Raising a lower bound a few operators at a time: 7 electrons in 6 orbitals of MnH₄

MnH₄, tetrahedral at the metal. Bond lengths in Å: Mn–H2, Mn–H4 1.67. We keep 7 electrons in 6 localized ROHF/def2-SVP orbitals of the doublet, and freeze the other 22. Filled in the mean field: 1 = d(Mn), 2 = σ(Mn–H2), 3 = σ(Mn–H4). Half filled: 4 = d′(Mn). Empty: 5 = σ*(H2–Mn–H4), 6 = σ*′(H2–Mn–H4).

Let a_p and b_p remove an up and a down electron from orbital p, and E_pq = a_p†a_q + b_p†b_q. Then H = Σ h_pq E_pq + ½ Σ (pq|rs) (E_pq E_rs − δ_qr E_ps) is defined by these rounded integrals, with h_pq = h_qp and (pq|rs) = (qp|rs) = (rs|pq). Any others are set to zero. That can drop small repulsion integrals, apart from their mean field, which we add to h. With that and the rounding, this H is only a model of the active space. Energies are in millihartree.
h11 = −4014, h22 = −2809, h33 = −2809, h44 = −4026, h55 = −3544, h66 = −2495, h12 = −1, h13 = −1, h16 = −23, h23 = −32, h25 = 513, h26 = 304, h35 = −513, h36 = 304
(11|11) = 888, (11|22) = 424, (11|33) = 424, (11|44) = 817, (11|55) = 717, (11|66) = 463, (22|22) = 535, (22|33) = 266, (22|44) = 428, (22|55) = 421, (22|66) = 375, (33|33) = 535, (33|44) = 428, (33|55) = 421, (33|66) = 375, (44|44) = 908, (44|55) = 709, (44|66) = 478, (55|55) = 662, (55|66) = 444, (66|66) = 387
(12|12) = 9, (13|13) = 9, (14|14) = 41, (15|15) = 19, (16|16) = 14, (23|23) = 2, (24|24) = 8, (25|25) = 70, (26|26) = 76, (34|34) = 8, (35|35) = 70, (36|36) = 76, (45|45) = 28, (46|46) = 8, (56|56) = 39
(11|12) = 2, (11|13) = 2, (11|23) = 3, (11|25) = −147, (11|26) = −96, (11|35) = 147, (11|36) = −96, (22|15) = −6, (22|16) = 6, (22|23) = −3, (22|25) = 23, (22|26) = 66, (22|35) = 54, (22|36) = −45, (22|56) = 56, (33|15) = 6, (33|16) = 6, (33|23) = −3, (33|25) = −54, (33|26) = −45, (33|35) = −23, (33|36) = 66, (33|56) = −56, (44|12) = −2, (44|13) = −2, (44|23) = 8, (44|25) = −143, (44|26) = −105, (44|35) = 143, (44|36) = −105, (55|12) = −4, (55|13) = −4, (55|16) = 8, (55|23) = −2, (55|25) = −116, (55|26) = −63, (55|35) = 116, (55|36) = −63, (66|16) = 2, (66|25) = −32, (66|26) = −10, (66|35) = 32, (66|36) = −10
(12|13) = 2, (12|15) = −6, (12|16) = −8, (12|35) = −2, (12|36) = 2, (12|56) = 2, (13|15) = 6, (13|16) = −8, (13|25) = 2, (13|26) = 2, (13|56) = −2, (14|24) = −2, (14|34) = −2, (15|25) = 2, (15|35) = 2, (15|56) = −5, (23|25) = −2, (23|26) = −5, (23|35) = 2, (23|36) = −5, (24|45) = −9, (24|46) = −4, (25|26) = 62, (25|35) = −33, (25|36) = 18, (25|56) = 12, (26|35) = −18, (26|36) = 11, (26|56) = 26, (34|45) = 9, (34|46) = −4, (35|36) = −62, (35|56) = 12, (36|56) = −26

E₀ is the lowest energy of this finite-basis H for N↑ = 4 up and N↓ = 3 down electrons. Write u_p = a_p†a_p and d_p = b_p†b_p for the occupations. ⟨H⟩ is linear in the moments, the expectation values of normal-ordered products, which make up the reduced density matrices (RDMs). As H is real, we can take the state to be real, so that a product and its adjoint have the same moment. Minimizing ⟨H⟩ over all values of the moments that meet a chosen set of necessary conditions is a semidefinite program, and gives a lower bound (the variational 2-RDM method, or bootstrap).

The N-representability conditions that we impose are:
- Sum rules: ⟨(N↑ − 4)X⟩ = ⟨(N↓ − 3)X⟩ = 0, where X is 1, a_p†a_q or b_p†b_q.
- Box bounds: a product of occupations has a moment between 0 and 1, and any other moment is within ±0.5.
- ⟨A†A⟩ ≥ 0 for each single operator A that is a product of one or two creators or annihilators.
- The square O†O has ⟨O†O⟩ ≥ 0 for every real combination O of the operators in a chosen basis, so that their moment matrix ⟨A†B⟩ is positive semidefinite. It has a block for each way of changing N↑ and N↓: a†a (with b†b and 1), a†b, b†a, aa, ba, bb, a†a†, a†b†, b†b†, a, b, a† and b†. Complete blocks give the P (pair), Q (hole pair) and G (particle–hole) conditions.

This H is small enough to diagonalize, so we do that first. To make a trial state, we take the main kets of the exact lowest state, and optimize and round their amplitudes. This trial state, which we don't normalize, gives an upper bound. In its kets, pq creates the singlet pair a_p†b_q† + a_q†b_p†, pp creates a_p†b_p†, and a lone p creates a_p†.
ψ = 200|11 22 33 4⟩ − 22|11 22 55 4⟩ − 22|11 33 55 4⟩ + 17|11 22 56 4⟩ − 17|11 33 56 4⟩ − 14|11 22 66 4⟩ − 14|11 33 66 4⟩ − 12|11 23 55 4⟩ − 11|11 22 34 5⟩ + 11|11 24 33 5⟩ − 10|22 33 55 4⟩ + 9|11 22 35 4⟩ − 9|11 25 33 4⟩ + 5|11 55 66 4⟩ − 3|11 22 46 3⟩ − 3|11 25 36 4⟩ + 3|11 26 35 4⟩ − 3|11 26 55 4⟩ − 3|11 33 46 2⟩ − 3|11 36 55 4⟩
Its energy is U ≈ −13683.858, and its correlation energy, counted from its first ket, is 57. The orbitals hold 2.00, 1.92, 1.92, 1.00, 0.12 and 0.05 electrons, each rounded separately. By the gap we mean U minus the lower bound, and by a gain or loss a rise or fall of the lower bound. We also solve with complete blocks beforehand, and use that bound and E₀ to judge our progress and decide when to stop.

We start with the operators that come nearest to annihilating ψ, those whose ⟨A†A⟩ in ψ is under 0.2 times its average over all states with this number and spin:
Block a†a: all but the constant, u1, u2, u3, u4, a5†a1, a5†a2, a5†a3, a5†a4, a6†a1, a6†a2, a6†a3, a6†a4, a6†a5, d1, d2, d3, b4†b1, b4†b2, b4†b3, b5†b1, b5†b2, b5†b3, b6†b1, b6†b2 and b6†b3
Block a†b: all but a2†b1, a2†b3, a3†b1, a3†b2, a5†b1, a5†b2, a5†b3, a6†b1, a6†b2, a6†b3 and a6†b5
Block b†a: all but b4†a1, b4†a2, b4†a3, b4†a4, b5†a1, b5†a2, b5†a3, b5†a4, b6†a1, b6†a2, b6†a3 and b6†a4
Block aa: all but a2a1, a3a1, a4a1, a3a2, a4a2 and a4a3
Block ba: all but b1a1, b2a1, b3a1, b1a2, b2a2, b3a2, b1a3, b2a3, b3a3, b1a4, b2a4, b3a4 and b1a5
Block bb: all but b2b1, b3b1, b5b1 and b3b2
Block a†a†: all but a2†a6†, a3†a6† and a5†a6†
Block a†b†: all but a2†b4†, a3†b4†, a5†b4†, a5†b5†, a5†b6†, a6†b4†, a6†b5† and a6†b6†
Block b†b†: all but b4†b5†, b4†b6† and b5†b6†
Block a: a5, a6
Block b: b4, b5, b6
Block a†: all but a5† and a6†
Block b†: b1†, b2†, b3†
The bound is then −14763.

At each step we look for single operators or small groups that would rule out the current minimizer, and shortlist them, mainly by cheap estimates that use ψ. We try each candidate by solving again, and keep the one that raises the bound most per operator. Those that we show or work through are picked afterwards: the winner, and a sample that favours large gains and violations. Choices are made before rounding, and ties or very near ties are broken arbitrarily. Gains, losses and computed bounds follow from the rounded gaps, so a very small gain or loss shows as zero. Moments, matrix entries, weights and other diagnostics are each rounded from unrounded values, so they can disagree in the last digits, or show as zero when small. Numbers are computed in floating point unless they are called proved. Proved bounds are rounded outwards, and the windows between them come from the printed numbers, as do percentages. By the minimizer we mean the optimal moments, taken near their analytic centre if they aren't unique.

The dual solution is a certificate: it writes ⟨H⟩ as the bound plus nonnegative terms, such as weighted squares. A term's slack is its value in ψ, so the slacks add up to the gap and show where the bound, or ψ, falls short. In a tight certificate, an operator's square can therefore have a large weight only if the operator nearly annihilates ψ. A certificate's split into squares isn't unique, so squares that we quote in different places can come from different splits.

Step 1. The gap is 1079. We try 31 candidates, and show 13.
Slack in each block or other part of the certificate, leaving out any that rounds to zero: box bounds 778, single operators 244, a†a 16, a†b 2, ba 9, bb 1, a†a† 1, a†b† 25, b†b† 3.
(a) The minimizer has ⟨u5⟩ = 0.81 (0.07 in ψ) and ⟨a1†b1†b5a5⟩ = −0.5 (−0.05 in ψ; coefficient 38 in ⟨H⟩, counting every term with this moment). For A = a5†b5†, B = a1†b1† and C = a2†b2†,
⟨A†A⟩ = 1 − ⟨u5⟩ − ⟨d5⟩ + ⟨u5d5⟩ = 0
⟨A†B⟩ = ⟨a1†b1†b5a5⟩ = −0.5, ⟨B†B⟩ = 1 − ⟨u1⟩ − ⟨d1⟩ + ⟨u1d1⟩ = 0.00
⟨A†C⟩ = ⟨a2†b2†b5a5⟩ = −0.5, ⟨B†C⟩ = ⟨a1†b1†b2a2⟩ = 0.00, ⟨C†C⟩ = 1 − ⟨u2⟩ − ⟨d2⟩ + ⟨u2d2⟩ = 0.05
So O = A + 0.7B + 0.7C has ⟨O†O⟩ = −1.4, against 0.73 in ψ.
Adding a5†b5† would constrain ⟨a2†b2†b5a5⟩, ⟨a3†b3†b5a5⟩, ⟨a2†b3†b5a5⟩, ⟨a3†b2†b5a5⟩ and 5 more, whose box-bound terms have slack 56 + 56 + 29 + 29 + 25 = 195. It gains 240.
(b) The minimizer has ⟨u2d2⟩ = 0.23 (0.95 in ψ), ⟨a2†b2†b6a6⟩ = −0.5 (−0.07 in ψ; coefficient 152 in ⟨H⟩), ⟨a2†b2†b5a5⟩ = −0.5 (−0.10 in ψ; coefficient 140 in ⟨H⟩), ⟨u5d5⟩ = 0.31, ⟨u6d6⟩ = 0.39 and ⟨a5†b5†b6a6⟩ = −0.12. For O = b2a2 + 0.7 b5a5 + 0.7 b6a6,
⟨O†O⟩ = ⟨u2d2⟩ + 0.49⟨u5d5⟩ + 0.49⟨u6d6⟩ + 1.4⟨a2†b2†b5a5⟩ + 1.4⟨a2†b2†b6a6⟩ + 0.98⟨a5†b5†b6a6⟩ = 0.23 + 0.15 + 0.19 − 0.70 − 0.70 − 0.12 = −0.95, against 0.75 in ψ.
Adding b2a2 would constrain ⟨a2†b2†b6a6⟩, ⟨a2†b2†b5a5⟩, ⟨a2†b2†b5a6⟩ and ⟨a2†b2†b6a5⟩, whose box-bound terms have slack 66 + 56 + 52 + 52 = 226. It gains 194.
Gains from other candidates: the constant → 21; u1, u4 and d1 → 69; a5†a2 → 184; a5†a3 → 184; d1 → 32; b5†b2 → 190; b5†b3 → 190; b3a3 → 194; a6†b5† → 145; a6†b6† → 193; b5†b6† → 43.
We keep a5†b5†, which puts a pair into σ*(H2–Mn–H4). The new certificate has a5†b5† in the square of a5†b5† + 0.56 a2†b2† + 0.56 a3†b3† + 0.29 a4†b4† + …, with weight 124, and its cross terms with a5†b5† supply all of the coefficient 140 of ⟨a3†b3†b5a5⟩ in ⟨H⟩.

In tables, O combines the new operators, and perhaps some already in the basis, so that its square has a negative average at the minimizer.

Step 2. The gap is 839. We try 31 candidates, and show 9.
Terms with most slack, taking at most one from each block: the square of a6†b1 with weight 86 has 84; the square of a5†b5† + 0.38 a2†b2† + 0.38 a3†b3† + 0.29 a4†b4† + … with weight 120 has 82; 152(0.5 + ⟨a2†b2†b6a6⟩) has 66.
The off-diagonal moments that lower the minimizer's energy most, relative to ψ, are ⟨u4b2†b6⟩ = 0.49 (0.03 in ψ; coefficient −210 in ⟨H⟩), ⟨u4b3†b6⟩ = 0.49 (0.03 in ψ; coefficient −210 in ⟨H⟩), ⟨u1b2†b6⟩ = 0.48 (0.03 in ψ; coefficient −192 in ⟨H⟩) and ⟨u1b3†b6⟩ = 0.48 (0.03 in ψ; coefficient −192 in ⟨H⟩).
The minimizer has ⟨b3†b6⟩ = 0.45 (0.03 in ψ; coefficient 608 in ⟨H⟩) and ⟨a3†b3†b5a6⟩ = 0.5 (0.08 in ψ; coefficient −124 in ⟨H⟩). For A = b5†b3, B = b5†b6 and C = a3†a6,
⟨A†A⟩ = ⟨d3⟩ − ⟨d3d5⟩ = 0.30
⟨A†B⟩ = ⟨b3†b6⟩ − ⟨d5b3†b6⟩ = 0.54, ⟨B†B⟩ = ⟨d6⟩ − ⟨d5d6⟩ = 0.17
⟨A†C⟩ = ⟨a3†b3†b5a6⟩ = 0.5, ⟨B†C⟩ = ⟨a3†b6†b5a6⟩ = −0.02, ⟨C†C⟩ = ⟨u6⟩ − ⟨u3u6⟩ = 0.31
So O = A − 0.9B − 0.7C has ⟨O†O⟩ = −1.1, against 0.81 in ψ.
Adding b5†b3 would constrain ⟨a3†b3†b5a6⟩, ⟨b2†b3†b6b5⟩ and ⟨a2†b3†b5a6⟩, whose box-bound terms have slack 52 + 34 + 18 = 104. It gains 101.
Other candidates:
add | O | ⟨O†O⟩ | in ψ | gain
a5†a3 | a5†a3 − 0.6 a2†a6 − 0.6 b3†b6 | −0.81 | 0.81 | 99
d1, b6†b2, b6†b3 | a3†a6 − 0.9 d1 + 0.8 b6†b2 + 0.8 b6†b3 | −2.0 | 1.9 | 320
a5†b2 | a5†b2 − 0.6 a2†b6 + 0.6 a3†b6 | −0.91 | 0.82 | 66
a6†b3 | a6†b3 − 0.9 a6†b6 + 0.8 a3†b5 | −1.4 | 0.81 | 114
b2a2 | b2a2 + 0.7 b6a5 + 0.7 b5a6 | −0.89 | 0.76 | 136
a5†b6† | a5†b6† + 0.8 a2†b2† + 0.7 a2†b3† | −1.4 | 0.79 | 159
a6†b6† | a6†b6† + 0.8 a6†b2† + 0.8 a6†b3† | −1.4 | 0.89 | 197
b5†b6† | b5†b6† + 0.9 b2†b3† − 0.8 b2†b5† | −1.3 | 0.86 | 40
We keep a6†b6†, which puts a pair into σ*′(H2–Mn–H4). The new certificate has a6†b6† in the square of a2†b2† + a3†b3† + 0.62 a6†b6† + 0.4 a5†b5† + …, with weight 122, and its cross terms with a6†b6† supply all of the coefficient 152 of ⟨a2†b2†b6a6⟩ in ⟨H⟩.

Step 3. The gap is 642. We try 28 candidates, and show 10.
Slack by part: box bounds 374, single operators 122, a†a 15, a†b 2, ba 6, bb 2, a†a† 1, a†b† 117, b†b† 3.
(a) The minimizer has ⟨a3†b2†b6a5⟩ = 0.5 (0.01 in ψ; coefficient −36 in ⟨H⟩), ⟨b2†b3†b6b5⟩ = −0.5 (−0.03 in ψ; coefficient 72 in ⟨H⟩), ⟨d2⟩ = 0.52 (0.96 in ψ), ⟨u5⟩ = 0.76, ⟨d5⟩ = 0.46, ⟨u3u5⟩ = 0.54, ⟨d2d6⟩ = 0.04, ⟨d3d5⟩ = 0.21 and ⟨a3†b5†b3a5⟩ = −0.01. For O = b6†b2 − 0.9 a3†a5 − 0.8 b3†b5,
⟨O†O⟩ = [⟨d2⟩ − ⟨d2d6⟩] + 0.81[⟨u5⟩ − ⟨u3u5⟩] + 0.64[⟨d5⟩ − ⟨d3d5⟩] − 1.8⟨a3†b2†b6a5⟩ + 1.6⟨b2†b3†b6b5⟩ + 1.44⟨a3†b5†b3a5⟩ = 0.48 + 0.18 + 0.16 − 0.90 − 0.80 − 0.01 = −0.89, against 0.93 in ψ.
Adding b6†b2 would constrain ⟨a2†b2†b6a5⟩, ⟨b2†b3†b6b5⟩ and ⟨a3†b2†b6a5⟩, whose box-bound terms have slack 52 + 34 + 18 = 104. It gains 86.
(b) The minimizer has ⟨a2†a3†a6a5⟩ = −0.5 (−0.03 in ψ; coefficient 72 in ⟨H⟩), ⟨u6⟩ = 0.58 (0.02 in ψ), ⟨u2⟩ = 0.71, ⟨u3⟩ = 0.71, ⟨u2u3⟩ = 0.46 and ⟨u5u6⟩ = 0.41. For O = a2†a3† + a5†a6†,
⟨O†O⟩ = [1 − ⟨u2⟩ − ⟨u3⟩ + ⟨u2u3⟩] + [1 − ⟨u5⟩ − ⟨u6⟩ + ⟨u5u6⟩] + 2⟨a2†a3†a6a5⟩ = 0.04 + 0.07 − 1.00 = −0.89, against 0.86 in ψ.
Adding a5†a6† would constrain ⟨a2†a3†a6a5⟩, whose box-bound term has slack 34. It gains 37.
(c) The minimizer has ⟨a2†b2†b5a6⟩ = −0.5 (−0.08 in ψ; coefficient 124 in ⟨H⟩) and ⟨a3†b3†b5a6⟩ = 0.5 (0.08 in ψ; coefficient −124 in ⟨H⟩). For A = a6†b5†, B = a2†b2† and C = a3†b3†,
⟨A†A⟩ = 1 − ⟨u6⟩ − ⟨d5⟩ + ⟨u6d5⟩ = 0.33
⟨A†B⟩ = ⟨a2†b2†b5a6⟩ = −0.5, ⟨B†B⟩ = 1 − ⟨u2⟩ − ⟨d2⟩ + ⟨u2d2⟩ = 0.05
⟨A†C⟩ = ⟨a3†b3†b5a6⟩ = 0.5, ⟨B†C⟩ = ⟨a2†b2†b3a3⟩ = 0.02, ⟨C†C⟩ = 1 − ⟨u3⟩ − ⟨d3⟩ + ⟨u3d3⟩ = 0.05
So O = A + 0.9B − 0.9C has ⟨O†O⟩ = −1.4, against 0.71 in ψ.
Adding a6†b5† would constrain ⟨a2†b2†b5a6⟩, ⟨a3†b3†b5a6⟩, ⟨a2†b3†b5a6⟩ and ⟨a3†b2†b5a6⟩, whose box-bound terms have slack 52 + 52 + 18 + 18 = 140. It gains 141.
Gains from other candidates: u3 → 48; a5†a3 → 98; a6†a2, a6†a3 and b6†b2 → 255; d3 → 45; b2a2 → 110; b3a3 → 110; a5†b6† → 145.
We keep a5†b6†, which puts a pair into σ*(H2–Mn–H4) and σ*′(H2–Mn–H4). The new certificate has a5†b6† in the square of a2†b2† − a3†b3† + 0.93 a5†b6† + 0.29 a2†b3† + …, with weight 67, and its cross terms with a5†b6† supply all of the coefficient 124 of ⟨a2†b2†b6a5⟩ in ⟨H⟩.

Step 4. The gap is 497. We try 30 candidates, and show 9.
Terms with most slack: 124(0.5 + ⟨a2†b2†b5a6⟩) has 52; 124(0.5 − ⟨a3†b3†b5a6⟩) has 52; the square of a5†b5† + 0.72 a2†b2† + 0.72 a3†b3† + 0.34 a4†b4† + … with weight 81 has 47.
(a) The minimizer has ⟨a3†b2†b5a6⟩ = −0.5 (−0.01 in ψ; coefficient 36 in ⟨H⟩) and ⟨a2†b2†b5a6⟩ = −0.5 (−0.08 in ψ; coefficient 124 in ⟨H⟩). For A = a6†b5†, B = a2†b2† and C = a3†b2†,
⟨A†A⟩ = 1 − ⟨u6⟩ − ⟨d5⟩ + ⟨u6d5⟩ = 0.40
⟨A†B⟩ = ⟨a2†b2†b5a6⟩ = −0.5, ⟨B†B⟩ = 1 − ⟨u2⟩ − ⟨d2⟩ + ⟨u2d2⟩ = 0.11
⟨A†C⟩ = ⟨a3†b2†b5a6⟩ = −0.5, ⟨B†C⟩ = −⟨a2†a3⟩ + ⟨d2a2†a3⟩ = −0.04, ⟨C†C⟩ = 1 − ⟨u3⟩ − ⟨d2⟩ + ⟨u3d2⟩ = 0.10
So O = A + 0.9B + 0.9C has ⟨O†O⟩ = −1.3, against 0.80 in ψ.
Adding a6†b5† would constrain ⟨a2†b2†b5a6⟩, ⟨a3†b3†b5a6⟩, ⟨a2†b3†b5a6⟩ and ⟨a3†b2†b5a6⟩, whose box-bound terms have slack 52 + 52 + 18 + 18 = 140. It gains 142.
(b) The minimizer has ⟨u3d4⟩ = 0.65 (0.01 in ψ) and ⟨u3a2†a6⟩ = −0.25 (0.00 in ψ; coefficient −80 in ⟨H⟩). For A = u3, B = a2†a6, C = a3†a5 and D = d4,
⟨A†A⟩ = ⟨u3⟩ = 0.76
⟨A†B⟩ = ⟨u3a2†a6⟩ = −0.25, ⟨B†B⟩ = ⟨u6⟩ − ⟨u2u6⟩ = 0.24
⟨A†C⟩ = ⟨a3†a5⟩ = 0.13, ⟨B†C⟩ = −⟨a2†a5†a6a3⟩ = 0.00, ⟨C†C⟩ = ⟨u5⟩ − ⟨u3u5⟩ = 0.16
⟨A†D⟩ = ⟨u3d4⟩ = 0.65, ⟨B†D⟩ = ⟨d4a2†a6⟩ = 0.11, ⟨C†D⟩ = ⟨d4a3†a5⟩ = −0.18, ⟨D†D⟩ = ⟨d4⟩ = 0.77
So O = A + 0.9B − 0.9C − 0.9D has ⟨O†O⟩ = −0.62, against 0.86 in ψ.
Adding u3 gains 51.
Gains from other candidates: a5†a2 → 40; a5†a3 → 40; a6†a3 → 93; b4†a4 → 23; b2a2 → 57; b3b2 → 56; a5†a6† → 28.
We keep a6†b5†, which puts a pair into σ*(H2–Mn–H4) and σ*′(H2–Mn–H4). The new certificate has a6†b5† in the square of a2†b2† − a3†b3† + 0.48 a6†b5† − 0.29 a2†b3† + …, with weight 128, and its cross terms with a6†b5† supply all of the coefficient −124 of ⟨a3†b3†b5a6⟩ in ⟨H⟩.

Step 5. The gap is 355. We try 30 candidates, and show 9.
Slack by part: box bounds 93, single operators 103, a†a 14, a†b 2, ba 4, bb 3, a†a† 1, a†b† 132, b†b† 3.
Off the diagonal, the energy is lowered most by ⟨b2†b5⟩ = −0.19 (−0.02 in ψ; coefficient 1026 in ⟨H⟩), ⟨b3†b5⟩ = 0.19 (0.02 in ψ; coefficient −1026 in ⟨H⟩), ⟨b2†b6⟩ = −0.17 (0.03 in ψ; coefficient 608 in ⟨H⟩) and ⟨b3†b6⟩ = −0.17 (0.03 in ψ; coefficient 608 in ⟨H⟩).
add | O | ⟨O†O⟩ | in ψ | gain
u3 | u3 + 0.9 a2†a6 − 0.9 d4 − 0.8 a3†a5 | −0.59 | 0.87 | 61
a6†a4 | a6†a4 − 0.9 b2†b4 − 0.9 b3†b4 | −1.1 | 0.92 | 5
d2 | d2 − 0.8 a3†a5 − 0.8 d4 + 0.7 a2†a5 | −0.73 | 0.76 | 78
d3 | d3 + 0.8 a2†a5 − 0.8 d4 − 0.7 a3†a5 | −0.73 | 0.76 | 78
b5†b2 | b3†b6 + b5†b2 + 0.5 d5 | −0.48 | 0.89 | 33
b4†a4 | b4†a4 + 0.7 b2†a5 − 0.7 b3†a5 | −1.0 | 0.89 | 23
b3b2 | b3b2 + b6b5 − 0.6 b5b2 | −0.92 | 0.86 | 62
a5†a6† | a2†a3† + 0.7 a5†a6† | −0.47 | 0.41 | 27
a5†b4† | a5†b4† − 0.9 a4†b2† | −0.69 | 0.84 | 21
We keep d2, which counts the down electrons in σ(Mn–H2).

Step 6. The gap is 277.0. We try 30 candidates, and show 6.
Terms with most slack: the square of d2 + 0.89 d6 − 0.85 a3†a5 + 0.7 a2†a5 + … with weight 54 has 46; the square of a3†b3† + 0.56 a5†b5† − 0.38 a2†b3† − 0.36 a2†b6† + … with weight 108 has 35; 72(0.5 + ⟨b2†b3†b6b5⟩) has 34.
add | O | ⟨O†O⟩ | in ψ | gain
a5†a2 | a3†a6 + 0.9 a5†a2 | −0.38 | 0.71 | 45.0
a5†a2, d1, d3 | a3†a6 + 0.9 a5†a2 + 0.4 d3 − 0.03 d1 | −0.61 | 0.79 | 131.7
d1 | d1 − 0.8 b2†b5 − 0.6 d6 − 0.5 u6 | −0.43 | 1.0 | 54.7
b4†a4 | b4†a4 − 0.8 b3†a5 + 0.7 b2†a6 | −0.83 | 0.92 | 18.8
b3b2 | b6b5 + 0.8 b3b2 | −0.43 | 0.55 | 40.5
b5†b6† | b2†b3† + 0.7 b5†b6† | −0.41 | 0.42 | 28.7
We keep d1, which counts the down electrons in d(Mn). To see why d2 and d1 go together, note that d2|11 22 33 4⟩ = d1|11 22 33 4⟩. So this ket of ψ is annihilated by d2 − d1. Its square averages to 0.041 in ψ, against 1.0 for d2 alone. The new certificate has d1 in the square of d2 + 0.92 u6 + 0.87 b2†b5 − 0.7 d1 − 0.69 a3†a5 + …, with weight 65, and its cross terms with d1 supply 63 of the coefficient 294 of ⟨d1a3†a5⟩ in ⟨H⟩.

Step 7. The gap is 222.3. We try 30 candidates, and show 14.
Slack by part: box bounds 92, single operators 1, a†a 39, a†b 3, ba 3, bb 1, a†a† 1, a†b† 81, b†b† 1.
(a) The minimizer has ⟨a2†a3†a6a5⟩ = −0.5 (−0.03 in ψ; coefficient 72 in ⟨H⟩) and ⟨u2u5⟩ = 0.40 (0.04 in ψ). For A = a2†a5, B = a6†a3, C = u2 and D = b5†b3,
⟨A†A⟩ = ⟨u5⟩ − ⟨u2u5⟩ = 0.17
⟨A†B⟩ = ⟨a2†a3†a6a5⟩ = −0.5, ⟨B†B⟩ = ⟨u3⟩ − ⟨u3u6⟩ = 0.60
⟨A†C⟩ = ⟨a2†a5⟩ = −0.13, ⟨B†C⟩ = ⟨u2a3†a6⟩ = −0.28, ⟨C†C⟩ = ⟨u2⟩ = 0.78
⟨A†D⟩ = ⟨a2†b3†b5a5⟩ = 0.14, ⟨B†D⟩ = ⟨a3†b5†b3a6⟩ = −0.01, ⟨C†D⟩ = ⟨u2b3†b5⟩ = 0.24, ⟨D†D⟩ = ⟨d3⟩ − ⟨d3d5⟩ = 0.58
So O = A + 0.7B + 0.4C − 0.3D has ⟨O†O⟩ = −0.46, against 0.59 in ψ.
Adding u2, a6†a3 and b5†b3 would constrain ⟨b2†b3†b6b5⟩ and ⟨a2†a3†a6a5⟩, whose box-bound terms have slack 34 + 34 = 68. They gain 122.9, and separately they gain 39.3, 47.1 and 46.9.
(b) The minimizer has ⟨a4†b3†b4a5⟩ = −0.5 (−0.05 in ψ; coefficient 18 in ⟨H⟩), ⟨u4d3⟩ = 0.48 (0.96 in ψ), ⟨d4⟩ = 0.53 (0.01 in ψ), ⟨u4⟩ = 0.68, ⟨u5⟩ = 0.57, ⟨d3⟩ = 0.64 and ⟨u5d4⟩ = 0.34. For O = a4†b3† + 0.9 a5†b4†,
⟨O†O⟩ = [1 − ⟨u4⟩ − ⟨d3⟩ + ⟨u4d3⟩] + 0.81[1 − ⟨u5⟩ − ⟨d4⟩ + ⟨u5d4⟩] + 1.8⟨a4†b3†b4a5⟩ = 0.16 + 0.19 − 0.90 = −0.55, against 0.67 in ψ.
Adding a5†b4† would constrain ⟨a4†b2†b4a5⟩ and ⟨a4†b3†b4a5⟩, whose box-bound terms have slack 8 + 8 = 16. It gains 18.0.
(c) The minimizer has ⟨a2†a3†a6a5⟩ = −0.5 (−0.03 in ψ; coefficient 72 in ⟨H⟩), ⟨u2u5⟩ = 0.40 (0.04 in ψ), ⟨u2⟩ = 0.78, ⟨u6⟩ = 0.40 and ⟨u3u6⟩ = 0.20. For O = a3†a6 + 0.8 a5†a2,
⟨O†O⟩ = [⟨u6⟩ − ⟨u3u6⟩] + 0.64[⟨u2⟩ − ⟨u2u5⟩] + 1.6⟨a2†a3†a6a5⟩ = 0.20 + 0.24 − 0.80 = −0.36, against 0.56 in ψ.
Adding a5†a2 would constrain ⟨a2†a3†a6a5⟩, whose box-bound term has slack 34. It gains 48.4.
Gains from other candidates: a5†a3 → 44.9; a6†a2 → 48.2; a6†a3 and d3 → 79.4; a6†a4 → 5.0; d3 → 37.6; b5†b3 → 46.9; b6†b3 → 35.9; a5†b3 → 16.7; b4†a4 → 16.7; b3b2 → 31.3; a5†a6† → 27.2.
We keep a5†a2, which moves an electron from σ(Mn–H2) to σ*(H2–Mn–H4). The new certificate has a5†a2 in the square of d2 + 0.77 a3†a6 + 0.75 a5†a2 + 0.72 b2†b5 + …, with weight 62, and its cross terms with a5†a2 supply all of the coefficient 72 of ⟨a2†a3†a6a5⟩ in ⟨H⟩.

Step 8. The gap is 173.9. We try 29 candidates, and show 11.
Terms with most slack: 72(0.5 + ⟨b2†b3†b6b5⟩) has 34; the square of d2 + 0.86 a3†a6 + 0.76 a5†a2 + 0.72 a2†a6 + … with weight 56 has 34; the square of a3†b3† + 0.47 a5†b5† + 0.27 a6†b6† + 0.25 a4†b4† + … with weight 146 has 25.
(a) The minimizer has ⟨a4†b2†b4a6⟩ = 0.5 (0.01 in ψ; coefficient −8 in ⟨H⟩), ⟨a4†b3†b4a5⟩ = −0.5 (−0.05 in ψ; coefficient 18 in ⟨H⟩), ⟨u4⟩ = 0.68 (0.99 in ψ), ⟨u5⟩ = 0.58, ⟨u6⟩ = 0.37, ⟨u4d4⟩ = 0.16, ⟨u5d3⟩ = 0.43, ⟨u6d2⟩ = 0.17 and ⟨a5†b2†b3a6⟩ = 0.00. For O = b4†a4 + 0.9 b2†a6 − 0.9 b3†a5,
⟨O†O⟩ = [⟨u4⟩ − ⟨u4d4⟩] + 0.81[⟨u6⟩ − ⟨u6d2⟩] + 0.81[⟨u5⟩ − ⟨u5d3⟩] − 1.8⟨a4†b2†b4a6⟩ + 1.8⟨a4†b3†b4a5⟩ + 1.62⟨a5†b2†b3a6⟩ = 0.52 + 0.16 + 0.12 − 0.90 − 0.90 + 0.00 = −1.00, against 0.92 in ψ.
Adding b4†a4 gains 17.4.
(b) The minimizer has ⟨b2†b3†b6b5⟩ = −0.5 (−0.03 in ψ; coefficient 72 in ⟨H⟩), ⟨d3⟩ = 0.69, ⟨d6⟩ = 0.24, ⟨d2d6⟩ = 0.16 and ⟨d3d5⟩ = 0.11. For O = b2†b6 − 0.6 b5†b3,
⟨O†O⟩ = [⟨d6⟩ − ⟨d2d6⟩] + 0.36[⟨d3⟩ − ⟨d3d5⟩] + 1.2⟨b2†b3†b6b5⟩ = 0.08 + 0.21 − 0.60 = −0.31, against 0.32 in ψ.
Adding b5†b3 gains 38.7.
Gains from other candidates: u3 → 36.1; a6†a2 → 13.9; a6†a4 → 5.4; d3 → 28.6; b4†b3 → 8.3; b6†b2 → 32.1; b2a4 → 8.6; b3b2 → 27.8; a5†b4† → 17.8.
We keep b5†b3, which moves an electron from σ(Mn–H4) to σ*(H2–Mn–H4). The new certificate has b5†b3 in the square of b2†b6 + 0.76 d2 − 0.66 a3†a5 − 0.49 b5†b3 + …, with weight 74, and its cross terms with b5†b3 supply all of the coefficient 72 of ⟨b2†b3†b6b5⟩ in ⟨H⟩.

Step 9. The gap is 135.2. We try 28 candidates, and show 6.
Off the diagonal, the energy is lowered most by ⟨b3†b6⟩ = −0.14 (0.03 in ψ; coefficient 608 in ⟨H⟩), ⟨b3†b5⟩ = 0.12 (0.02 in ψ; coefficient −1026 in ⟨H⟩), ⟨a3†a6⟩ = −0.11 (0.01 in ψ; coefficient 608 in ⟨H⟩) and ⟨a2†a6⟩ = −0.10 (0.01 in ψ; coefficient 608 in ⟨H⟩).
add | O | ⟨O†O⟩ | in ψ | gain
u2 | u2 + a3†a6 − 0.7 d4 + 0.5 a5†a2 − 0.5 d1 | −0.26 | 0.51 | 29.0
u3 | u3 + 0.8 a2†a6 + 0.8 b2†b5 − 0.7 d4 − 0.6 d1 | −0.31 | 0.17 | 35.3
a5†b3 | a5†b3 − 0.9 a4†b4 | −0.43 | 0.83 | 11.9
b4†a4 | b4†a4 − 0.9 b3†a5 + 0.8 b2†a6 | −1.0 | 0.92 | 18.5
b2a4 | b2a4 − 0.9 b4a6 − 0.8 b4a5 | −0.79 | 0.86 | 9.1
a5†b4† | a4†b3† + 0.9 a5†b4† | −0.61 | 0.67 | 17.8
We keep u3, which counts the up electrons in σ(Mn–H4). Note that u3|11 22 33 4⟩ = d1|11 22 33 4⟩. So this ket of ψ is annihilated by u3 − d1. Its square averages to 0.045 in ψ, against 1.0 for u3 alone. The new certificate has u3 in the square of u3 + 0.71 b2†b6 − 0.66 d4 + 0.63 a3†a6 − 0.62 d1 + …, with weight 79, and its cross terms with u3 supply 99 of the coefficient 608 of ⟨a3†a6⟩ in ⟨H⟩.

Step 10. The gap is 99.9. We try 30 candidates.
Terms with most slack: the square of b2†b6 − 0.99 d4 + 0.9 u3 + 0.89 u6 + … with weight 67 has 20; the square of a3†b3† + 0.81 a2†b2† + 0.44 a6†b6† + 0.39 a3†b2† + … with weight 144 has 17; 18(0.5 − ⟨a4†b2†b4a5⟩) has 8.
As a check, we then solve for each operator not yet in block a†a, with these gains: the constant → 4.9; u1 → 1.1; u2 → 21.6; u4 → 3.6; a5†a1 → 0.1; a5†a3 → 11.4; a5†a4 → 13.1; a6†a1 → 0.2; a6†a2 → 15.0; a6†a3 → 9.4; a6†a4 → 5.4; a6†a5 → 2.5; d3 → 4.9; b4†b1 → 0.0; b4†b2 → 9.2; b4†b3 → 9.0; b5†b1 → 0.8; b5†b2 → 14.6; b6†b1 → 0.2; b6†b2 → 8.1; b6†b3 → 13.8.
And for each not yet in block a†b: a2†b1 → 0.3; a2†b3 → 0.4; a3†b1 → 0.1; a3†b2 → 3.0; a5†b1 → 0.1; a5†b2 → 6.9; a5†b3 → 8.9; a6†b1 → 0.5; a6†b2 → 5.4; a6†b3 → 3.7; a6†b5 → 0.6.
And for each not yet in block ba: b1a1 → 0.3; b2a1 → 0.1; b3a1 → 0.1; b1a2 → 0.1; b2a2 → 5.1; b3a2 → 2.4; b1a3 → 0.1; b2a3 → 0.1; b3a3 → 5.2; b1a4 → 0.0; b2a4 → 7.6; b3a4 → 6.3; b1a5 → 0.4.
The best of these is also the best of our candidates. We keep u2, which counts the up electrons in σ(Mn–H2). Note that u2|11 22 33 4⟩ = d1|11 22 33 4⟩. So this ket of ψ is annihilated by u2 − d1. Its square averages to 0.045 in ψ, against 1.0 for u2 alone. The new certificate has u2 in the square of d4 + 0.99 d1 − 0.95 u6 − 0.87 u2 − 0.63 a2†a6 + …, with weight 94, and its cross terms with u2 supply 103 of the coefficient 608 of ⟨a2†a6⟩ in ⟨H⟩.

Step 11. The gap is 78.3. We try 29 candidates, and show 6.
add | O | ⟨O†O⟩ | in ψ | gain
a5†a4 | b2†b4 − 0.9 b3†b4 − 0.8 a5†a4 | −0.92 | 0.45 | 12.4
b4†b3 | a4†a6 − 0.5 b4†b3 | −0.27 | 0.23 | 9.3
b6†b3 | a3†a6 + 0.8 b2†b5 + 0.3 a5†a2 + 0.3 b6†b3 | −0.051 | 0.090 | 12.7
a5†b2, a5†b3 | a4†b4 + 0.4 a5†b2 − 0.4 a5†b3 | −0.49 | 0.22 | 15.0
b4†a4 | b2†a5 − b3†a5 + 0.8 b4†a4 | −1.0 | 0.55 | 19.7
a5†b4† | a4†b2† − 0.5 a5†b4† | −0.29 | 0.19 | 14.8
We keep b4†a4, which flips the spin in d′(Mn).

Step 12. The gap is 58.6. We try 30 candidates, and show 7.
Slack by part: a†a 27, a†b 1, b†a 5, ba 2, bb 1, a†b† 23.
Terms with most slack: the square of d4 + 0.93 d1 − 0.89 u6 − 0.79 b2†b6 + … with weight 114 has 18; the square of a3†b3† + 0.86 a2†b2† + 0.36 a6†b6† + 0.36 a3†b2† + … with weight 198 has 13; the square of b2†a5 − b3†a5 + 0.46 b3†a6 + 0.46 b4†a4 + … with weight 19 has 4.4.
Off the diagonal, the energy is lowered most by ⟨a2†a6⟩ = −0.07 (0.01 in ψ; coefficient 608 in ⟨H⟩), ⟨b3†b5⟩ = 0.050 (0.024 in ψ; coefficient −1026 in ⟨H⟩) and ⟨b3†b6⟩ = −0.02 (0.03 in ψ; coefficient 608 in ⟨H⟩).
add | O | ⟨O†O⟩ | in ψ | gain
a5†a3 | a2†a6 + 0.9 b3†b6 + 0.7 b2†b5 − 0.5 a5†a3 + 0.2 u2 | −0.11 | 0.17 | 10.8
a6†a2, b5†b2 | b3†b6 − 0.8 a3†a5 + 0.3 a6†a2 + 0.3 b5†b2 | −0.12 | 0.15 | 21.4
a6†a3 | a2†a5 + 0.9 b3†b6 + 0.5 b2†b5 + 0.4 a6†a3 + 0.1 u3 | −0.044 | 0.14 | 8.0
b5†b2 | b3†b6 − 0.7 a3†a5 + 0.5 a2†a6 + 0.4 b5†b2 + 0.2 u3 | −0.082 | 0.13 | 13.0
b6†b3 | a3†a6 + 0.8 b2†b5 + 0.3 a5†a2 + 0.3 b6†b3 | −0.049 | 0.090 | 12.2
b5†a3 | b2†a5 − 0.9 b3†a5 + 0.3 b4†a4 + 0.3 b5†a3 | −0.052 | 0.10 | 1.7
b2a2 | b6a6 + 0.9 b2a6 + 0.7 b2a5 + 0.6 b5a6 + 0.3 b2a2 | −0.067 | 0.027 | 3.5
We keep b5†b2, which moves an electron from σ(Mn–H2) to σ*(H2–Mn–H4).

Step 13. The gap is 45.6. We try 31 candidates, and show 12.
(a) The minimizer has ⟨a2†a3†a6a5⟩ = −0.16 (−0.03 in ψ; coefficient 72 in ⟨H⟩) and ⟨u3u6⟩ = 0.029 (0.012 in ψ). For A = a3†a6, B = a5†a2, C = b6†b3 and D = b5†b3,
⟨A†A⟩ = ⟨u6⟩ − ⟨u3u6⟩ = 0.0478
⟨A†B⟩ = ⟨a2†a3†a6a5⟩ = −0.163, ⟨B†B⟩ = ⟨u2⟩ − ⟨u2u5⟩ = 0.83
⟨A†C⟩ = ⟨a3†b3†b6a6⟩ = −0.138, ⟨B†C⟩ = ⟨a2†b6†b3a5⟩ = 0.01, ⟨C†C⟩ = ⟨d3⟩ − ⟨d3d6⟩ = 0.91
⟨A†D⟩ = ⟨a3†b3†b5a6⟩ = 0.080, ⟨B†D⟩ = ⟨a2†b5†b3a5⟩ = −0.01, ⟨C†D⟩ = −⟨d3b5†b6⟩ = −0.02, ⟨D†D⟩ = ⟨d3⟩ − ⟨d3d5⟩ = 0.87
So O = A + 0.2B + 0.1C − 0.08D has ⟨O†O⟩ = −0.0089, against 0.030 in ψ.
Adding b6†b3 gains 8.6.
(b) The minimizer has ⟨u4d3⟩ = 0.88 (0.96 in ψ) and ⟨a4†b3†b4a5⟩ = −0.15 (−0.05 in ψ; coefficient 18 in ⟨H⟩). For A = a4†b3†, B = a4†b2† and C = a5†b4†,
⟨A†A⟩ = 1 − ⟨u4⟩ − ⟨d3⟩ + ⟨u4d3⟩ = 0.016
⟨A†B⟩ = −⟨b2†b3⟩ + ⟨u4b2†b3⟩ = −0.007, ⟨B†B⟩ = 1 − ⟨u4⟩ − ⟨d2⟩ + ⟨u4d2⟩ = 0.015
⟨A†C⟩ = ⟨a4†b3†b4a5⟩ = −0.15, ⟨B†C⟩ = ⟨a4†b2†b4a5⟩ = 0.13, ⟨C†C⟩ = 1 − ⟨u5⟩ − ⟨d4⟩ + ⟨u5d4⟩ = 0.79
So O = A − 0.9B + 0.3C has ⟨O†O⟩ = −0.048, against 0.037 in ψ.
Adding a5†b4† gains 0.9.
Gains from other candidates: a5†a3 → 8.2; a5†a3, a6†a2 and a6†a3 → 18.9; a6†a2 → 8.4; a6†a5 → 2.0; d3 → 2.6; a5†b2 → 0.8; b5†a3 → 1.5; b5†a3, b6†a2 and b6†a3 → 3.1; b6†a3 → 0.5; b2a2 → 3.8.
We keep b6†b3, which moves an electron from σ(Mn–H4) to σ*′(H2–Mn–H4).

Step 14. The gap is 37.0. We try 31 candidates, and show 9.
Terms with most slack: the square of d4 + 0.97 d1 − 0.94 u6 − 0.87 a3†a6 + … with weight 125 has 10; the square of a2†b2† + 0.68 a3†b3† + 0.36 a1†b1† + 0.33 a3†b2† + … with weight 197 has 7.
Off the diagonal, the energy is lowered most by ⟨b2†b6⟩ = −0.03 (0.03 in ψ; coefficient 608 in ⟨H⟩), ⟨a2†a6⟩ = −0.04 (0.01 in ψ; coefficient 608 in ⟨H⟩) and ⟨a2†b2†b6a6⟩ = −0.14 (−0.07 in ψ; coefficient 152 in ⟨H⟩).
add | O | ⟨O†O⟩ | in ψ | gain
a5†a3 | a2†a6 + b3†b6 + 0.7 b2†b6 − 0.6 a2†a5 − 0.3 a5†a3 | −0.032 | 0.051 | 6.1
a5†a3, a6†a2, b6†b2 | a2†a6 + 0.8 b2†b6 − 0.2 a5†a3 + 0.2 b6†b2 + 0.1 a6†a2 + 0.1 d1 | −0.034 | 0.070 | 14.6
b6†b2 | a2†a6 + 0.3 b6†b5 + 0.2 b6†b2 + 0.1 b5†b2 + 0.07 u3 | −0.0077 | 0.028 | 7.3
a5†b2 | a4†b4 − 0.7 a1†b1 + 0.7 a3†b6 + 0.2 a5†b2 | −0.039 | 0.019 | 0.9
b5†a2, b5†a3, b6†a2 | b2†a5 − b3†a5 + 0.3 b4†a4 − 0.2 b5†a2 + 0.2 b5†a3 − 0.1 b6†a2 | −0.056 | 0.053 | 3.8
b2a2 | b6a6 + 0.4 b2a5 − 0.3 b3a5 + 0.2 b2a2 | −0.027 | 0.023 | 4.4
b3a3 | b6a6 + 0.8 b5a5 − 0.8 b6a5 − 0.4 b3a5 + 0.3 b3a3 | −0.045 | 0.031 | 1.3
a3†a6† | a3†a6† − 0.8 a2†a3† − 0.8 a3†a5† | −0.034 | 0.0093 | 0.7
a5†b4† | a4†b2† − 0.9 a4†b3† − 0.4 a5†b4† | −0.070 | 0.083 | 1.6
We keep b6†b2, which moves an electron from σ(Mn–H2) to σ*′(H2–Mn–H4).

Step 15. The gap is 29.68. We try 29 candidates, and show 12.
Slack by part: a†a 15.4, a†b 1.0, b†a 4.5, ba 0.9, bb 0.4, a†a† 0.1, a†b† 7.3, b†b† 0.1.
(a) The minimizer has ⟨a2†a3†a6a5⟩ = −0.13 (−0.03 in ψ; coefficient 72 in ⟨H⟩) and ⟨u2u5⟩ = 0.12 (0.04 in ψ). For A = a2†a6, B = b3†b6, C = a2†a5 and D = a5†a3,
⟨A†A⟩ = ⟨u6⟩ − ⟨u2u6⟩ = 0.034
⟨A†B⟩ = ⟨a2†b6†b3a6⟩ = 0.0068, ⟨B†B⟩ = ⟨d6⟩ − ⟨d3d6⟩ = 0.014
⟨A†C⟩ = ⟨a5†a6⟩ − ⟨u2a5†a6⟩ = 0.024, ⟨B†C⟩ = ⟨a2†b6†b3a5⟩ = 0.003, ⟨C†C⟩ = ⟨u5⟩ − ⟨u2u5⟩ = 0.037
⟨A†D⟩ = −⟨a2†a3†a6a5⟩ = 0.128, ⟨B†D⟩ = ⟨a3†b3†b6a5⟩ = 0.103, ⟨C†D⟩ = 0, ⟨D†D⟩ = ⟨u3⟩ − ⟨u3u5⟩ = 0.83
So O = A + B − 0.6C − 0.3D has ⟨O†O⟩ = −0.021, against 0.045 in ψ.
Adding a5†a3 gains 5.09.
(b) The minimizer has ⟨a4†b3†b4a5⟩ = −0.17 (−0.05 in ψ; coefficient 18 in ⟨H⟩) and ⟨a4†b2†b4a5⟩ = 0.16 (0.05 in ψ; coefficient −18 in ⟨H⟩). For A = a4†b3†, B = a4†b2† and C = a5†b4†,
⟨A†A⟩ = 1 − ⟨u4⟩ − ⟨d3⟩ + ⟨u4d3⟩ = 0.013
⟨A†B⟩ = −⟨b2†b3⟩ + ⟨u4b2†b3⟩ = −0.008, ⟨B†B⟩ = 1 − ⟨u4⟩ − ⟨d2⟩ + ⟨u4d2⟩ = 0.02
⟨A†C⟩ = ⟨a4†b3†b4a5⟩ = −0.17, ⟨B†C⟩ = ⟨a4†b2†b4a5⟩ = 0.16, ⟨C†C⟩ = 1 − ⟨u5⟩ − ⟨d4⟩ + ⟨u5d4⟩ = 0.80
So O = A − 0.8B + 0.4C has ⟨O†O⟩ = −0.072, against 0.086 in ψ.
Adding a5†b4† gains 1.56.
Gains from other candidates: a5†a4 → 1.01; a6†a2 → 3.93; a6†a3 → 3.40; a5†b2 → 0.42; b5†a2, b5†a3 and b6†a2 → 3.10; b5†a3 → 1.37; b1a1, b2a2 and b3a3 → 4.00; b2a2 → 1.92; a5†a6† → 0.43; a6†b4† → 0.35.
We keep a5†a3, which moves an electron from σ(Mn–H4) to σ*(H2–Mn–H4).

Step 16. The gap is 24.59. We try 29 candidates, and show 6.
Terms with most slack: the square of u6 − 0.99 d4 − 0.97 d1 − 0.8 d5 + … with weight 120 has 6; the square of b3†a5 − b2†a5 − 0.45 b2†a6 − 0.44 b3†a6 + … with weight 20 has 4.2.
Off the diagonal, the energy is lowered most by ⟨a2†a6⟩ = −0.013 (0.008 in ψ; coefficient 608 in ⟨H⟩), ⟨b2†b6⟩ = 0.009 (0.026 in ψ; coefficient 608 in ⟨H⟩) and ⟨a3†a5⟩ = 0.092 (0.083 in ψ; coefficient −1026 in ⟨H⟩).
add | O | ⟨O†O⟩ | in ψ | gain
a5†a4 | b2†b4 − 0.8 b3†b4 − 0.3 a5†a4 | −0.059 | 0.039 | 1.21
a6†a3 | b3†b6 − 0.1 a5†a3 + 0.1 a6†a3 | −0.0047 | 0.0033 | 2.41
a6†a5 | b1†b5 − 0.7 a6†a5 + 0.7 b3†b6 + 0.6 a1†a5 − 0.6 b2†b6 | −0.048 | 0.057 | 1.44
b5†a2, b5†a3, b6†a2 | b2†a5 − 0.8 b3†a5 + 0.3 b4†a4 − 0.2 b5†a2 + 0.1 b5†a3 − 0.1 b6†a2 | −0.040 | 0.056 | 2.50
b2a2 | b6a6 + 0.5 b6a5 + 0.4 b2a5 − 0.3 b3a5 + 0.2 b2a2 | −0.017 | 0.012 | 1.53
a5†b4† | a4†b3† − 0.8 a4†b2† + 0.3 a5†b4† | −0.062 | 0.039 | 1.46
We keep a6†a3, which moves an electron from σ(Mn–H4) to σ*′(H2–Mn–H4).

Steps 17 to 21, showing only what we keep:
step | gap | add | O | ⟨O†O⟩ | in ψ | gain
17 | 22.18 | a6†a2 | (no short one found with round coefficients and a sizeable violation) | – | – | 2.37
18 | 19.81 | 1 | (no short one found with round coefficients and a sizeable violation) | – | – | 1.89
19 | 17.92 | a6†a5 | b2†b6 − b3†b6 + 0.9 a6†a5 − 0.8 b1†b5 + 0.2 a6†a2 − 0.2 a6†a3 | −0.10 | 0.062 | 2.04
20 | 15.88 | a5†a4 | b2†b4 − b3†b4 − 0.4 a5†a4 | −0.076 | 0.080 | 1.23
21 | 14.65 | a5†b2, a5†b3 | a4†b4 − 0.6 a1†b1 + 0.2 a5†b2 − 0.2 a5†b3 | −0.034 | 0.039 | 1.28

With 22 operators added, the bound is −13697.23 and the gap is 13.37. We stop here to keep the program small.

Gains from completing one block: a†a → 1.82; a†b → 1.58; b†a → 1.24; aa → 0.00; ba → 1.11; bb → 0.04; a†a† → 0.29; a†b† → 0.91; b†b† → 0.00.
Completing every block, which gives all of P, Q and G, would leave a gap of 8.65. Adding the T1 and T2 conditions as well, ⟨O†O + OO†⟩ ≥ 0 for every cubic O, would leave 1.152.

The sum-of-squares certificate for the conditions that we chose, rounded to rational numbers and verified in exact arithmetic, proves E₀ ≥ −13697.23. These are some of its main squares:
weight | operator | slack
398 | a2†b2† + 0.2 a2†b5† + 0.17 a5†b2† + 0.17 a2†b6† + … | 0.7
398 | a3†b3† − 0.2 a3†b5† − 0.17 a5†b3† + 0.17 a3†b6† + … | 0.7
169 | d4 + 0.95 d1 − 0.81 u6 + 0.73 d5 + … | 2.0
95 | d2 + 0.69 b5†b6 + 0.58 b2†b6 − 1.6 + … | 0.7
67 | a5†a6 + 0.66 u2 − 0.66 u3 + 0.35 b5†b6 + … | 0.6
53 | b2†b6 + 0.46 u2 + 0.42 d6 − 0.93 + … | 0.3
Since a5†b2† puts an electron into the nearly full σ(Mn–H2), it nearly annihilates ψ, and its square averages to only 0.014 there.

With the trial state, we have proved −13697.23 ≤ E₀ ≤ −13683.85, a window of 13.38, or 23% of ψ's correlation energy. Our earlier diagonalization gave E₀ ≈ −13684.87, so the lower bound is off by 12.36 and the upper by 1.02.